# Decoupling the two spins with squares of Cholesky vectors: 6 electrons in 5 orbitals of tert-butyl chloride

tert-butyl chloride (C₄H₉Cl, SMILES CC(C)(C)Cl, with its heavy atoms numbered from the left). Bond lengths in Å: C2–C4 1.52; C2–Cl 1.81. We keep 6 electrons in 5 localized RHF/6-31G orbitals, and freeze the other 44. Filled in the mean field: 1 = σ(C2–C4), 2 = σ(C2–Cl), 3 = p(Cl). Empty: 4 = σ*(C2–Cl), 5 = σ*(C2–C4). The exchange integrals (pq|pq) listed below are rounded up, to keep the repulsion positive.

H = Σ h_pq E_pq + ½ Σ (pq|rs) (E_pq E_rs − δ_qr E_ps), where E_pq = a†_p↑ a_q↑ + a†_p↓ a_q↓. It is defined by these rounded integrals, in units of 5 millihartree, with h_pq = h_qp and (pq|rs) = (qp|rs) = (rs|pq). Any others are zero.
h11 = −524, h22 = −568, h33 = −454, h44 = −425, h55 = −334, h12 = −29, h13 = −9, h14 = −16, h15 = −41, h23 = −5, h24 = −7, h25 = −6, h34 = 1, h45 = −16
(11|11) = 138, (11|22) = 72, (11|33) = 47, (11|44) = 85, (11|55) = 126, (22|22) = 117, (22|33) = 86, (22|44) = 103, (22|55) = 71, (33|33) = 105, (33|44) = 74, (33|55) = 46, (44|44) = 108, (44|55) = 85, (55|55) = 124
(12|12) = 3, (13|13) = 1, (14|14) = 5, (15|15) = 31, (23|23) = 7, (24|24) = 27, (25|25) = 3, (34|34) = 4, (35|35) = 1, (45|45) = 6
(11|12) = 2, (11|13) = −1, (11|15) = 3, (11|23) = 3, (11|24) = 22, (11|25) = 5, (11|35) = 3, (11|45) = 1, (22|12) = 5, (22|13) = 2, (22|14) = 5, (22|15) = 15, (22|24) = −1, (22|45) = 4, (33|12) = 2, (33|13) = 1, (33|14) = 3, (33|15) = 5, (33|24) = −18, (33|25) = −1, (33|35) = −3, (33|45) = 3, (44|12) = 4, (44|13) = 1, (44|14) = 3, (44|15) = 22, (44|24) = 14, (44|45) = 1, (55|12) = 1, (55|13) = −1, (55|15) = 2, (55|23) = 2, (55|24) = 22, (55|25) = 4, (55|35) = 3
(12|14) = 3, (12|15) = 2, (12|23) = 1, (12|24) = 2, (12|25) = 2, (12|45) = 3, (13|15) = 1, (14|15) = 1, (14|23) = 1, (14|25) = 3, (14|45) = 5, (15|23) = −1, (15|24) = 9, (15|25) = −1, (15|35) = −1, (15|45) = −1, (23|25) = 1, (23|34) = −4, (23|45) = 1, (24|25) = 2, (24|35) = 2, (24|45) = −1, (25|45) = 3

Proved bounds are rounded outwards, and the gaps between them come from the printed numbers. Means, estimates and other approximate numbers below are rounded one at a time, so a list of them can miss its exact total in the last digit, and one that shows as zero may just be small. The bounds and gains that are used to compare choices come from unrounded coefficients, so a proof with rounded ones can differ from them. Choices that are combined are tuned again together, so their gains do not simply add.

The aim is to bound the lowest energy E of 6 electrons from below. Every level has a state with three electrons of each spin. One spin then has 10 states, against 100 for both together. So the plan is to pay for the repulsion between opposite spins with squares, and to solve what is left for each spin exactly.

## A trial state

H is small enough to diagonalize numerically, so we use the ground state and its energy to choose a short trial state, allowing up to seven configurations and 26 determinants in all. For an upper bound, mix these configurations, where |↑↓2↑↓⟩ means a†_1↑ a†_2↓ a†_3↑ a†_3↓ a†_4↑ a†_5↓ acting on the vacuum, and so on:
φ1 = |22200⟩
φ2 = |02202⟩
φ3 = |20220⟩
φ4 = |↑↑2↓↓⟩ − 2|↑↓2↑↓⟩ + |↑↓2↓↑⟩ + |↓↑2↑↓⟩ − 2|↓↑2↓↑⟩ + |↓↓2↑↑⟩
φ5 = |02220⟩
φ6 = |00222⟩
φ7 = |22020⟩
The determinant |22200⟩ has the energy −2·524 − 2·568 − 2·454 + 138 + 117 + 105 + 4·72 + 4·47 + 4·86 − 2·3 − 2·1 − 2·7 = −1934. By the Slater–Condon rules, the lower triangle of ⟨φi|H + 1934|φj⟩ is
φ1: 0
φ2: 31, 358
φ3: 27, 0, 283
φ4: 54, 36, 36, 4086
φ5: 5, 6, 3, −18, 346
φ6: 0, 27, 31, 54, 3, 643
φ7: 4, 0, 7, 0, 1, 0, 233
Take ψ = 100 φ1 − 8 φ2 − 9 φ3 − φ4 − φ5 + φ6 − φ7. Then ⟨ψ|H + 1934|ψ⟩ = −59295 and ⟨ψ|ψ⟩ = 10160, so E ≤ −1934 − 59295/10160 ≤ −1939.83.

## The repulsion between the spins

For one spin, let δn1 be the occupation of orbital 1 less its value in φ1, let T12 = a†_1 a_2 + a†_2 a_1, and so on, and let X_pq be δn_p for p = q and T_pq for p < q. Then
H = −770 + H↑ + H↓ + C, with C = Σ (pq|rs) X_pq↑ X_rs↓.
Here H↑ has all the terms that act only on up electrons, along with the mean field of the down electrons in φ1, and likewise H↓. Eliminate δn5, since the δn add up to zero, and factorize C by Cholesky's method, each time taking the largest remaining diagonal element among the T that excite φ1. With the vectors rounded, and their weights lowered to keep the rest positive,
C = 29.9 L1↑ L1↓ + 22.8 L2↑ L2↓ + 4.9 L3↑ L3↓ + 3.9 L4↑ L4↓ + 0.9 L5↑ L5↓ + 0.7 L6↑ L6↓ + C′
L1 = T15 + 0.03 δn1 + 0.42 δn2 + 0.1 δn3 + 0.65 δn4 + 0.06 T12 + 0.03 T13 + 0.03 T14 − 0.03 T23 + 0.29 T24 − 0.03 T25 − 0.03 T35 − 0.03 T45
L2 = T24 − 0.01 δn1 − 1.09 δn2 − 1.67 δn3 − 0.56 δn4 + 0.06 T12 − 0.01 T13 − 0.01 T14 + 0.01 T15 + 0.01 T23 + 0.09 T25 + 0.09 T35 − 0.03 T45
L3 = T14 − 0.01 δn1 + 0.88 δn2 + 0.51 δn3 + 0.46 δn4 + 0.6 T12 − 0.01 T13 + 0.02 T15 + 0.21 T23 − 0.01 T24 + 0.61 T25 + 0.01 T35 + 1.01 T45
L4 = T34 − T23
L5 = T25 + 1.12 δn1 − 4.16 δn2 − 3.12 δn3 − 3.77 δn4 + 0.14 T12 + 0.08 T13 + 0.06 T14 − 0.19 T15 + 0.34 T23 + 0.25 T24 − 0.25 T35 + 0.02 T45
L6 = T35 + 0.41 δn1 − 1.87 δn2 − 4.39 δn3 − 2.92 δn4 − 0.09 T12 + 0.09 T13 + 0.02 T14 − 0.23 T15 + 0.03 T23 + 0.36 T24 − 0.02 T25 − 0.01 T45
Exact elimination shows that the matrix of C′ is positive too, so C′ is a sum of more such terms.

## The plain squares

The square (L↑ + L↓)² shows that L↑ L↓ ≥ −½ L↑² − ½ L↓². Using this for every term cancels the repulsion within each spin too, and leaves each spin the one-electron operator
F = −617.5 − 99 δn1 − 96.5 δn2 − 37 δn3 + 24 δn4 + 69.5 δn5 − 14 T12 − 5 T13 − 2 T14 − T15 + T23 − 8.5 T24 − 0.5 T25 + T34 − T35 − 2 T45
Its lowest eigenvalue, rounded down and checked in exact arithmetic, gives Onsager's bound, E ≥ −770 − 2·618.14 = −2006.28, which is about 66.45 below the upper bound. In φ1, each T_ia from a filled to an empty orbital has ⟨T_ia²⟩ = 1, so these squares have the mean Σ (ia|ia) = 5 + 31 + 27 + 3 + 4 + 1 = 71.

## Squares that nearly vanish

Let A be the anti-Hermitian partner of L, with a†_i a_a − a†_a a_i in place of each such T_ia, and no other terms. Then L + A annihilates φ1. For any w > 0 and any y,
w |L↑ + y A↑ + L↓/4w|² = ½ L↑ L↓ + w |L↑ + y A↑|² + L↓²/16w,
where |B|² = B†B, and the same square with the spins exchanged pays for the other half. The plain square has w = ¼ and y = 0. With y near 1, a larger w lowers φ1 less, but lowers the state that L excites more. Suppose that L has the weight K, and that the state excited by its first T lies Δ above φ1 in F. If nothing else mattered, the best values would be w = √(Δ² + K²)/4K and y = Δ/√(Δ² + K²), and would raise the bound by K + Δ − √(Δ² + K²).

That estimate takes each vector alone, and ignores all other states and terms. The last column is what each really adds to those above it, with every w and y tuned (computed, not proved).

| vector | K | Δ | estimated w | estimated gain | computed gain |
| --- | --- | --- | --- | --- | --- |
| L1 | 29.9 | 168.5 | 1.4 | 27.27 | 27.87 |
| L2 | 22.8 | 120.5 | 1.3 | 20.66 | 19.66 |
| L3 | 4.9 | 123 | 6.3 | 4.80 | 6.71 |
| L4 | 3.9 | 61 | 3.9 | 3.78 | 3.66 |
| L5 | 0.9 | 166 | 46.1 | 0.90 | 0.88 |
| L6 | 0.7 | 106.5 | 38.0 | 0.70 | 0.48 |

Treat L1, L2, L3, L4, L5 and L6, and keep the plain squares for the rest. Each spin is then left with the matrix F − Σ K (w |L + y A|² + L²/16w − ½ L²). Rounding can spoil the best w and y, so for a proof we tune them three times, with different safety margins, and keep the best rounded set.
Tuning gives (w, y) = (1.04, 0.94) for L1, (w, y) = (0.83, 0.96) for L2, (w, y) = (1.67, 1.09) for L3, (w, y) = (0.68, 0.94) for L4, (w, y) = (0.62, 1.06) for L5 and (w, y) = (0.73, 0.81) for L6. With one spin's occupations written in a row, the lowest diagonal elements of its matrix are then about
11100: −588.2, 11010: −575.4, 10110: −570.1, 01110: −553.0, 01101: −549.3, 10011: −545.4, 01011: −557.1, 00111: −559.6
Its lowest eigenvector has a weight of about 0.98 on the mean field, and its lowest eigenvalue is at least −588.53. So E ≥ −770 − 2·588.53 = −1947.06.

The lower bound is at most 7.23 below the upper bound. Evaluating each nonnegative part in ψ shows where that slack lies.

| part | slack |
| --- | --- |
| the squares for L1 | 0.51 |
| the squares for L2 | 0.90 |
| the squares for L3 | 0.69 |
| the squares for L4 | 0.71 |
| the squares for L5 | 0.23 |
| the squares for L6 | 0.19 |
| the plain squares for the rest of C | 2.72 |
| each spin's matrix, above its lowest eigenvalue | 1.27 |
| rounding of the total and of the rows above | 0.01 |

We also tried measuring each X in the squares from a new centre, found by a numerical search. A proof with the new centres raises the bound by only about 0.46, so keep the simpler one.

## Result

So −1947.06 ≤ E ≤ −1939.83 is proved for this Hamiltonian. The window is 7.23 wide (about 36 millihartree), against the 5.83 by which the upper bound lies below the mean-field determinant. Diagonalizing in floating point gives E ≈ −1940.09, which isn't part of the proof.

# The same method for 6 electrons in 5 orbitals of tert-butyl chloride with its C2–Cl bond stretched to 2.55 Å

tert-butyl chloride (C₄H₉Cl, SMILES CC(C)(C)Cl, with its heavy atoms numbered from the left), with its C2–Cl bond stretched from 1.81 to 2.55 Å. Bond lengths in Å: C2–C4 1.52. We keep 6 electrons in 5 localized RHF/6-31G orbitals, and freeze the other 44. Filled in the mean field: 1 = σ(C2–C4), 2 = σ(C2–Cl), 3 = p(Cl). Empty: 4 = σ*(C2–Cl), 5 = σ*(C2–C4). The exchange integrals (pq|pq) listed below are rounded up, to keep the repulsion positive.

H = Σ h_pq E_pq + ½ Σ (pq|rs) (E_pq E_rs − δ_qr E_ps), where E_pq = a†_p↑ a_q↑ + a†_p↓ a_q↓. It is defined by these rounded integrals, in millihartree, with h_pq = h_qp and (pq|rs) = (qp|rs) = (rs|pq). Any others are zero.
h11 = −2363, h22 = −2177, h33 = −2053, h44 = −1859, h55 = −1408, h12 = −48, h13 = −7, h14 = −49, h15 = −127, h23 = −10, h24 = 40, h25 = −8, h35 = 5, h45 = −103
(11|11) = 694, (11|22) = 258, (11|33) = 183, (11|44) = 450, (11|55) = 629, (22|22) = 453, (22|33) = 410, (22|44) = 351, (22|55) = 251, (33|33) = 514, (33|44) = 264, (33|55) = 179, (44|44) = 528, (44|55) = 439, (55|55) = 620
(12|12) = 8, (13|13) = 1, (14|14) = 32, (15|15) = 155, (23|23) = 26, (24|24) = 94, (25|25) = 7, (34|34) = 7, (35|35) = 1, (45|45) = 29
(11|12) = −6, (11|13) = −5, (11|14) = −9, (11|15) = 21, (11|23) = 5, (11|24) = 103, (11|25) = 24, (11|35) = 4, (11|45) = −6, (22|12) = 12, (22|13) = 2, (22|14) = 19, (22|15) = 39, (22|24) = −55, (22|25) = −7, (22|35) = −2, (22|45) = 17, (33|12) = 6, (33|13) = 2, (33|14) = 12, (33|15) = 16, (33|24) = −95, (33|25) = −12, (33|35) = −6, (33|45) = 14, (44|12) = 10, (44|14) = 7, (44|15) = 112, (44|24) = 94, (44|25) = 6, (44|35) = 1, (44|45) = −1, (55|12) = −5, (55|13) = −4, (55|14) = −5, (55|15) = 2, (55|23) = 4, (55|24) = 100, (55|25) = 23, (55|35) = 4, (55|45) = −6
(12|13) = 1, (12|14) = 14, (12|15) = 11, (12|23) = 1, (12|24) = 3, (12|25) = 4, (12|45) = 12, (13|14) = 1, (13|15) = 1, (13|24) = −1, (13|45) = 1, (14|15) = 3, (14|23) = 1, (14|24) = 1, (14|25) = 9, (14|45) = 28, (15|23) = −1, (15|24) = 36, (15|25) = −5, (15|35) = −2, (23|25) = 1, (23|34) = −12, (23|35) = −2, (23|45) = 2, (24|25) = 10, (24|35) = 3, (24|45) = −4, (25|45) = 9, (34|35) = 1

The aim is to bound the lowest energy E of 6 electrons from below. Every level has a state with three electrons of each spin. One spin then has 10 states, against 100 for both together.

## A trial state

H is small enough to diagonalize numerically, so we use the ground state and its energy to choose a short trial state, allowing up to seven configurations and 26 determinants in all. For an upper bound, mix these configurations, where |2↑2↓0⟩ means a†_1↑ a†_1↓ a†_2↑ a†_3↑ a†_3↓ a†_4↓ acting on the vacuum, and so on:
φ1 = |22200⟩
φ2 = |02202⟩
φ3 = |20220⟩
φ4 = |↑↑2↓↓⟩ − 2|↑↓2↑↓⟩ + |↑↓2↓↑⟩ + |↓↑2↑↓⟩ − 2|↓↑2↓↑⟩ + |↓↓2↑↑⟩
φ5 = |2↑2↓0⟩ − |2↓2↑0⟩
φ6 = |202↑↓⟩ − |202↓↑⟩
φ7 = |02220⟩
The determinant |22200⟩ has the energy −2·2363 − 2·2177 − 2·2053 + 694 + 453 + 514 + 4·258 + 4·183 + 4·410 − 2·8 − 2·1 − 2·26 = −8191. By the Slater–Condon rules, the lower triangle of ⟨φi|H + 8191|φj⟩ is
φ1: 0
φ2: 155, 1794
φ3: 94, 0, 885
φ4: 216, 144, 144, 15732
φ5: −2, 0, 296, 438, 794
φ6: 20, 0, −184, 192, 18, 2694
φ7: 32, 29, 8, −72, −28, 0, 1354
Take ψ = 200 φ1 − 17 φ2 − 24 φ3 − 3 φ4 + 10 φ5 − 3 φ6 − 4 φ7. Then ⟨ψ|H + 8191|ψ⟩ = −1154740 and ⟨ψ|ψ⟩ = 41207, so E ≤ −8191 − 1154740/41207 ≤ −8219.0.

## The repulsion between the spins

For one spin, let δn1 be the occupation of orbital 1 less its value in φ1, let T12 = a†_1 a_2 + a†_2 a_1, and so on, and let X_pq be δn_p for p = q and T_pq for p < q. Then
H = −3363 + H↑ + H↓ + C, with C = Σ (pq|rs) X_pq↑ X_rs↓.
Eliminate δn5, since the δn add up to zero, and factorize C by Cholesky's method, each time taking the largest remaining diagonal element among the T that excite φ1. Stop when that element is 2 millihartree or less. With the vectors rounded, and their weights lowered to keep the rest positive,
C = 150 L1↑ L1↓ + 84 L2↑ L2↓ + 31 L3↑ L3↓ + 6 L4↑ L4↓ + 2 L5↑ L5↓ + C′
L1 = T15 + 0.12 δn1 + 0.24 δn2 + 0.09 δn3 + 0.71 δn4 + 0.07 T12 + 0.01 T13 + 0.02 T14 − 0.01 T23 + 0.23 T24 − 0.03 T25 − 0.01 T35
L2 = T24 − 0.01 δn1 − 1.9 δn2 − 2.3 δn3 − 0.35 δn4 + 0.01 T12 − 0.02 T13 + 0.02 T15 + 0.13 T25 + 0.04 T35 − 0.05 T45
L3 = T14 − 0.14 δn1 + 0.73 δn2 + 0.52 δn3 + 0.31 δn4 + 0.43 T12 + 0.03 T13 + 0.03 T23 + 0.01 T24 + 0.28 T25 + 0.88 T45
L4 = T34 − 1.71 T23 + 0.14 T35
L5 = T25 + 0.95 δn1 − 4.81 δn2 − 4.64 δn3 − 4.2 δn4 + 0.16 T12 + 0.14 T14 − 0.24 T15 + 0.23 T23 + 0.01 T24 − 0.16 T35 + 0.63 T45
Exact elimination shows that the matrix of C′ is positive too, so C′ is a sum of more such terms.

## The plain squares

The square (L↑ + L↓)² shows that L↑ L↓ ≥ −½ L↑² − ½ L↓². Using this for every term cancels the repulsion within each spin too, and leaves each spin the one-electron operator
F = −2562 − 538 δn1 − 229 δn2 − 113.5 δn3 − 74 δn4 + 304 δn5 − 25 T12 − 7 T13 − 5.5 T14 − 2.5 T15 − 0.5 T23 − 79 T24 − 8.5 T25 − 0.5 T34 − 3 T35 − 56.5 T45
Its lowest eigenvalue, rounded down and checked in exact arithmetic, gives Onsager's bound, E ≥ −3363 − 2·2596.9 = −8556.8, which is about 337.8 below the upper bound. In φ1, each T_ia from a filled to an empty orbital has ⟨T_ia²⟩ = 1, so these squares have the mean Σ (ia|ia) = 32 + 155 + 94 + 7 + 7 + 1 = 296.

## Squares that nearly vanish

The last column is what each really adds to those above it, with every w and y tuned (computed, not proved).

| vector | K | Δ | estimated w | estimated gain | computed gain |
| --- | --- | --- | --- | --- | --- |
| L1 | 150 | 842 | 1.4 | 136.7 | 122.0 |
| L2 | 84 | 155 | 0.5 | 62.7 | 60.2 |
| L3 | 31 | 464 | 3.8 | 30.0 | 9.6 |
| L4 | 6 | 39.5 | 1.7 | 5.5 | 8.8 |
| L5 | 2 | 533 | 66.6 | 2.0 | 2.5 |

Treat L1, L2, L3 and L4, and keep the plain squares for the rest.
Tuning gives (w, y) = (0.53, 0.98) for L1, (w, y) = (0.28, 0.95) for L2, (w, y) = (0.37, 0.85) for L3 and (w, y) = (0.31, 1.36) for L4. With one spin's occupations written in a row, the lowest diagonal elements of its matrix are then about
11100: −2466, 11010: −2483, 10110: −2437, 01110: −2135, 11001: −2112, 10101: −2025, 10011: −2090, 01011: −1980
Its lowest eigenvector has a weight of about 0.48 on the mean field, and its lowest eigenvalue is at least −2496.6. So E ≥ −3363 − 2·2496.6 = −8356.2.

The lower bound is at most 137.2 below the upper bound.

| part | slack |
| --- | --- |
| the squares for L1 | 15.1 |
| the squares for L2 | 30.4 |
| the squares for L3 | 10.5 |
| the squares for L4 | 3.4 |
| the plain squares for the rest of C | 14.4 |
| each spin's matrix, above its lowest eigenvalue | 63.3 |
| rounding of the total and of the rows above | 0.1 |

## Recentring

Each spin can now move away from the mean field without paying for the repulsion between the two spins' displacements. To make it pay, measure each X from a new centre x. Then
C = Σ (pq|rs) [(X↑ − x)_pq (X↓ − x)_rs + x_pq (X↑ + X↓ − x)_rs].
Treat the first term as before, with the same A, and give each spin its own linear term and half of the constant. The best centres are the means of the X in the lowest state, or mixture of states, that results.

In the present eigenvector, the largest means are about 0.51 for δn4, 0.77 for T24 and 0.61 for T34. With every vector treated, and the centres tuned to suit, going back to the plain square would lose about 1.6 for L5 (computed, not proved). So treat the same vectors as before. For that choice, a numerical search leads to the centres −0.01 for δn1, −0.07 for δn2, −0.04 for δn3, 0.11 for δn4, 0.01 for δn5, 0.01 for T12, −0.01 for T14, −0.04 for T15, −0.01 for T23, 0.02 for T25, 0.04 for T34, 0.01 for T35 and 0.02 for T45.
Tuning gives (w, y) = (0.84, 0.94) for L1, (w, y) = (0.39, 0.82) for L2, (w, y) = (1.13, 1.03) for L3 and (w, y) = (0.44, 0.88) for L4. With one spin's occupations written in a row, the lowest diagonal elements of its matrix are then about
11100: −2454, 11010: −2444, 10110: −2436, 01110: −2287, 11001: −2057, 01101: −2122, 01011: −2186, 00111: −2181
Its lowest eigenvector has a weight of about 0.01 on the mean field, and its lowest eigenvalue is at least −2455.4. So E ≥ −3363 − 2·2455.4 = −8273.8.

The lower bound is at most 54.8 below the upper bound.

| part | slack |
| --- | --- |
| the squares for L1 | 5.9 |
| the squares for L2 | 21.3 |
| the squares for L3 | 3.6 |
| the squares for L4 | 2.5 |
| the plain squares for the rest of C | 15.1 |
| each spin's matrix, above its lowest eigenvalue | 6.4 |

## Result

So −8273.8 ≤ E ≤ −8219.0 is proved for this Hamiltonian. The window is 54.8 millihartree wide, against the 28 by which the upper bound lies below the mean-field determinant. Diagonalizing in floating point gives E ≈ −8220.1, which isn't part of the proof.

# The same method for 6 electrons in 5 orbitals of tert-butyl chloride with its C2–Cl bond stretched to 3.70 Å

tert-butyl chloride (C₄H₉Cl, SMILES CC(C)(C)Cl, with its heavy atoms numbered from the left), with its C2–Cl bond stretched from 1.81 to 3.70 Å. Bond lengths in Å: C2–C4 1.52. We keep 6 electrons in 5 localized RHF/6-31G orbitals, and freeze the other 44. Filled in the mean field: 1 = σ(C2–C4), 2 = py(Cl), 3 = pz(Cl). Empty: 4 = py(C2), 5 = σ*(C2–C4). The exchange integrals (pq|pq) listed below are rounded up, to keep the repulsion positive.

H = Σ h_pq E_pq + ½ Σ (pq|rs) (E_pq E_rs − δ_qr E_ps), where E_pq = a†_p↑ a_q↑ + a†_p↓ a_q↓. It is defined by these rounded integrals, in units of 5 millihartree, with h_pq = h_qp and (pq|rs) = (qp|rs) = (rs|pq). Any others are zero.
h11 = −427, h22 = −373, h33 = −377, h44 = −312, h55 = −237, h12 = 1, h14 = −3, h15 = −14, h24 = −14, h45 = −17
(11|11) = 139, (11|22) = 32, (11|33) = 27, (11|44) = 95, (11|55) = 126, (22|22) = 89, (22|33) = 84, (22|44) = 41, (22|55) = 31, (33|33) = 101, (33|44) = 34, (33|55) = 26, (44|44) = 112, (44|55) = 91, (55|55) = 124
(12|12) = 1, (14|14) = 8, (15|15) = 31, (23|23) = 6, (24|24) = 9, (25|25) = 1, (34|34) = 1, (45|45) = 6
(11|12) = 1, (11|14) = −3, (11|15) = 5, (11|24) = −15, (11|25) = −3, (22|12) = −1, (22|14) = 2, (22|15) = 3, (22|24) = 14, (22|25) = 2, (22|45) = 2, (33|12) = −1, (33|14) = 1, (33|15) = 2, (33|24) = 15, (33|25) = 2, (33|45) = 1, (44|12) = −1, (44|14) = 1, (44|15) = 23, (44|24) = −17, (44|25) = −1, (55|12) = 1, (55|14) = −2, (55|15) = −1, (55|24) = −15, (55|25) = −3, (55|45) = −1
(12|14) = −2, (12|15) = −1, (12|45) = −1, (14|15) = 1, (14|25) = −1, (14|45) = 6, (15|24) = −5, (15|25) = 1, (23|34) = 1, (24|25) = 1, (25|45) = −1

The aim is to bound the lowest energy E of 6 electrons from below. Every level has a state with three electrons of each spin. One spin then has 10 states, against 100 for both together.

## A trial state

H is small enough to diagonalize numerically, so we use the ground state and its energy to choose a short trial state, allowing up to seven configurations and 26 determinants in all. For an upper bound, mix these configurations, where |2↑2↓0⟩ means a†_1↑ a†_1↓ a†_2↑ a†_3↑ a†_3↓ a†_4↓ acting on the vacuum, and so on:
φ1 = |22200⟩
φ2 = |02202⟩
φ3 = |20220⟩
φ4 = |2↑2↓0⟩ − |2↓2↑0⟩
φ5 = |↑↑2↓↓⟩ − 2|↑↓2↑↓⟩ + |↑↓2↓↑⟩ + |↓↑2↑↓⟩ − 2|↓↑2↓↑⟩ + |↓↓2↑↑⟩
φ6 = |02220⟩
φ7 = |2↑20↓⟩ − |2↓20↑⟩
The determinant |22200⟩ has the energy −2·427 − 2·373 − 2·377 + 139 + 89 + 101 + 4·32 + 4·27 + 4·84 − 2·1 − 2·6 = −1467. By the Slater–Condon rules, the lower triangle of ⟨φi|H + 1467|φj⟩ is
φ1: 0
φ2: 31, 357
φ3: 9, 0, 193
φ4: 2, 0, −60, 92
φ5: −30, −24, −24, 126, 2766
φ6: 8, 6, 1, 4, 6, 249
φ7: 2, 2, 0, −26, 0, 0, 254
Take ψ = 200 φ1 − 17 φ2 − 14 φ3 − 16 φ4 + 3 φ5 − 6 φ6 − 3 φ7. Then ⟨ψ|H + 1467|ψ⟩ = −165763 and ⟨ψ|ψ⟩ = 41159, so E ≤ −1467 − 165763/41159 ≤ −1471.02.

## The repulsion between the spins

For one spin, let δn1 be the occupation of orbital 1 less its value in φ1, let T12 = a†_1 a_2 + a†_2 a_1, and so on, and let X_pq be δn_p for p = q and T_pq for p < q. Then
H = −615 + H↑ + H↓ + C, with C = Σ (pq|rs) X_pq↑ X_rs↓.
Eliminate δn5, since the δn add up to zero, and factorize C by Cholesky's method, each time taking the largest remaining diagonal element among the T that excite φ1. With the vectors rounded, and their weights lowered to keep the rest positive,
C = 30.8 L1↑ L1↓ + 8.1 L2↑ L2↓ + 7.9 L3↑ L3↓ + 0.9 L4↑ L4↓ + 0.6 L5↑ L5↓ + C′
L1 = T15 + 0.19 δn1 + 0.13 δn2 + 0.1 δn3 + 0.77 δn4 − 0.03 T12 + 0.03 T14 − 0.16 T24 + 0.03 T25
L2 = T24 + 0.11 δn1 + 3.61 δn2 + 3.71 δn3 + 0.22 δn4 − 0.02 T12 + 0.02 T14 − 0.01 T15 + 0.14 T25
L3 = T14 − 0.15 δn1 + 0.41 δn2 + 0.29 δn3 + 0.28 δn4 − 0.25 T12 + 0.01 T15 − 0.13 T25 + 0.75 T45
L4 = T34 + T23
L5 = T25 − 0.67 δn1 + 1.78 δn2 + 1.47 δn3 + 1.95 δn4 − 0.3 T12 − 0.03 T14 + 0.14 T15 + 0.02 T24 − 0.34 T45
Exact elimination shows that the matrix of C′ is positive too, so C′ is a sum of more such terms.

## The plain squares

The square (L↑ + L↓)² shows that L↑ L↓ ≥ −½ L↑² − ½ L↓². Using this for every term cancels the repulsion within each spin too, and leaves each spin the one-electron operator
F = −451 − 120.5 δn1 − 16 δn2 − 7 δn3 − 40 δn4 + 48 δn5 − 1.5 T12 − 2 T14 + T15 + 16.5 T24 + 3 T25 − 11.5 T45
Its lowest eigenvalue, rounded down and checked in exact arithmetic, gives Onsager's bound, E ≥ −615 − 2·485.5 = −1586, which is about 114.98 below the upper bound. In φ1, each T_ia from a filled to an empty orbital has ⟨T_ia²⟩ = 1, so these squares have the mean Σ (ia|ia) = 8 + 31 + 9 + 1 + 1 = 50.

## Squares that nearly vanish

The last column is what each really adds to those above it, with every w and y tuned (computed, not proved).

| vector | K | Δ | estimated w | estimated gain | computed gain |
| --- | --- | --- | --- | --- | --- |
| L1 | 30.8 | 168.5 | 1.4 | 28.01 | 19.04 |
| L2 | 8.1 | −24 | no room | no room | 0.00 |
| L3 | 7.9 | 80.5 | 2.6 | 7.51 | 0.28 |
| L4 | 0.9 | −33 | no room | no room | 0.52 |
| L5 | 0.6 | 64 | 26.7 | 0.60 | 0.41 |

Treat L1, and keep the plain squares for the rest.
Tuning gives (w, y) = (0.42, 0.99) for L1. With one spin's occupations written in a row, the lowest diagonal elements of its matrix are then about
11100: −439.9, 11010: −474.1, 10110: −466.1, 01110: −371.2, 11001: −395.7, 10101: −387.1, 10011: −421.7, 01011: −356.4
Its lowest eigenvector has a weight of about 0.00 on the mean field, and its lowest eigenvalue is at least −475.98. So E ≥ −615 − 2·475.98 = −1566.96.

The lower bound is at most 95.94 below the upper bound.

| part | slack |
| --- | --- |
| the squares for L1 | 4.75 |
| the plain squares for the rest of C | 22.50 |
| each spin's matrix, above its lowest eigenvalue | 68.69 |

## Recentring

Each spin can now move away from the mean field without paying for the repulsion between the two spins' displacements. To make it pay, measure each X from a new centre x.

In the present eigenvector, the largest means are about −1.00 for δn3, 0.98 for δn4 and 0.28 for T45. With every vector treated, and the centres tuned to suit, going back to the plain square would lose about 7.00 for L2, 6.02 for L3, 0.45 for L4 and 0.39 for L5 (computed, not proved). So treat L2 and L3 too. For that choice, a numerical search leads to the centres −0.01 for δn1, −0.14 for δn2, −0.06 for δn3, 0.2 for δn4, 0.01 for δn5, 0.01 for T12, −0.02 for T14, −0.08 for T15, 0.06 for T24, −0.02 for T25 and 0.06 for T45.
Tuning gives (w, y) = (0.63, 0.96) for L1, (w, y) = (0.27, 0.66) for L2 and (w, y) = (0.65, 0.98) for L3. With one spin's occupations written in a row, the lowest diagonal elements of its matrix are then about
11100: −436.9, 11010: −435.4, 10110: −435.0, 01110: −394.6, 11001: −352.2, 10101: −349.5, 01011: −356.3, 00111: −356.0
Its lowest eigenvector has a weight of about 0.14 on the mean field, and its lowest eigenvalue is at least −437.35. So E ≥ −615 − 2·437.35 = −1489.7.

The lower bound is at most 18.68 below the upper bound.

| part | slack |
| --- | --- |
| the squares for L1 | 2.11 |
| the squares for L2 | 9.63 |
| the squares for L3 | 1.17 |
| the plain squares for the rest of C | 3.77 |
| each spin's matrix, above its lowest eigenvalue | 1.99 |
| rounding of the total and of the rows above | 0.01 |

## Result

So −1489.70 ≤ E ≤ −1471.02 is proved for this Hamiltonian. The window is 18.68 wide (about 93 millihartree), against the 4.02 by which the upper bound lies below the mean-field determinant. Diagonalizing in floating point gives E ≈ −1471.30, which isn't part of the proof.